A three-state model of the kinetic energy of P₂⁺, bounded by hand

P₂⁺ has a bond of 1.98 Å along z. Take the Coulomb Hamiltonian Ĥ of 9 electrons (20 more are frozen) in 8 orbitals: 4σg² 4σu² 5σg² 2πu³ of Hartree–Fock (ROHF) in cc-pVTZ, and the 3 virtual combinations closest to the STO-3G space. A is the kinetic energy, ½Σp² over the 9 active electrons (in Eh).

Keep only the ROHF determinant Φ and the normalized parts 2πu² → 2πg² of ĤΦ and 4σu → 5σu of AΦ. In that order, rounding defines a finite model. With rows separated by semicolons, the energy above Φ's, in 0.01 Eh, is
H = [0, 15, 0; 15, 58, 0; 0, 0, 74],
and A = 15.267 + 0.1B, with
B = [0, 0, 5; 0, 23, 0; 5, 0, 13].
Enclose ⟨B⟩ in the lowest eigenvector ψ of H, whose eigenvalue is E₀. Bounds are rounded outwards.

The bounds on s² and 2sΔ, and the second proof's energy U, are rounded up before they are used. Widths and the percentage come from the printed numbers.

Without its first row and column, H has Gershgorin discs that start at 58 and 74. By interlacing, its second eigenvalue is at least β = 58. The discs of B give −5 ≤ B ≤ 23. A trial vector with mean energy U and variance σ² is within an angle of ψ whose sine s obeys s² ≤ σ²/(σ² + (β − U)²). If B has mean b and variance Δ² in it, splitting ψ along and across it gives b − 2sΔ − s²(b + 5) ≤ ⟨B⟩ ≤ b + 2sΔ + s²(23 − b).

Φ itself has U = b = 0, σ² = 15² = 225 and Δ² = 5² = 25. So s² ≤ 225/(225 + 58²) ≈ 0.0627, 2sΔ ≤ 2.51, and ⟨B⟩ lies in [−2.9, 4.0].

First-order perturbation theory gives (1, −15/58, 0/74), and 20 times that rounds to v = (20, −5, 0). Then v·v = 425, Hv = (−75, 10, 0) and Bv = (0, −115, 100), so U = −1550/425 ≈ −3.647059, σ² = 5725/425 − U² ≈ 0.16955, b = 575/425 ≈ 1.353 and Δ² = 23225/425 − b² ≈ 52.82. So s² ≤ 0.16955/(0.16955 + 61.647²) ≈ 4.47×10⁻⁵, 2sΔ ≤ 0.0972, and ⟨B⟩ lies in [1.25, 1.46].

Correcting each entry but the first by its residual over H_ii − U gives (20, −5 + 8.2/61.6, 0/77.6), and 5 times that rounds to v = (100, −24, 0). Then v·v = 10576, Hv = (−360, 108, 0) and Bv = (0, −552, 500), so U = −38592/10576 ≈ −3.6490166, σ² = 141264/10576 − U² ≈ 0.041712, b = 13248/10576 ≈ 1.253 and Δ² = 554704/10576 − b² ≈ 50.88. So s² ≤ 0.041712/(0.041712 + 61.649²) ≈ 1.10×10⁻⁵, 2sΔ ≤ 0.0474, and ⟨B⟩ lies in [1.205, 1.301].

Correcting each entry but the first by its residual over H_ii − U gives (100, −24 − 20.4/61.6, 0/77.6), and 5 times that rounds to v = (500, −122, 0). Then v·v = 264884, Hv = (−1830, 424, 0) and Bv = (0, −2806, 2500), so U = −966728/264884 ≈ −3.64962776, σ² = 3528676/264884 − U² ≈ 0.0018070, b = 342332/264884 ≈ 1.292 and Δ² = 14123636/264884 − b² ≈ 51.65. So s² ≤ 0.0018070/(0.0018070 + 61.65²) ≈ 4.76×10⁻⁷, 2sΔ ≤ 0.00992, and ⟨B⟩ lies in [1.282, 1.303].

A second proof needs no gap. If H + λB − L is positive, its mean in ψ gives λ⟨B⟩ ≥ L − E₀ ≥ L − U, with U = −3.64962 from the last v. Each L is just under the lowest eigenvalue of H + λB, found numerically, at the best of 12 round λ of each sign. For λ = 0.01 and L = −3.63688 that matrix is [3.63688, 15, 0.05; 15, 61.86688, 0; 0.05, 0, 77.76688]. Eliminating from the last row up, exactly but shown rounded, leaves [3.636848, 15; 15, 61.86688], and finally 3.636848 − 15²/61.86688 ≈ 7×10⁻⁶. All pivots are positive, so ⟨B⟩ ≥ (−3.63688 + 3.64962)/0.01 = 1.274.

For λ = −0.01 and L = −3.66259 that matrix is [3.66259, 15, −0.05; 15, 61.43259, 0; −0.05, 0, 77.53259]. Eliminating from the last row up, exactly but shown rounded, leaves [3.662558, 15; 15, 61.43259], and finally 3.662558 − 15²/61.43259 ≈ 7×10⁻⁶. All pivots are positive, so ⟨B⟩ ≤ (−3.66259 + 3.64962)/(−0.01) = 1.297.

The overlap of the first proof's intervals is 1.2 times narrower than the second's interval. Together they put ⟨B⟩ in [1.282, 1.297], and this model's ⟨A⟩ in [15.3952, 15.3967] Eh. Diagonalization (uncertified) gives E₀ = −3.64966, a second eigenvalue of 61.6 against β = 58, and ⟨B⟩ = 1.285, of whose size the width is 1.2%. With all ²B₃u states of these orbitals, ⟨A⟩ would be 15.46; the bounds cover neither the truncation nor the rounding.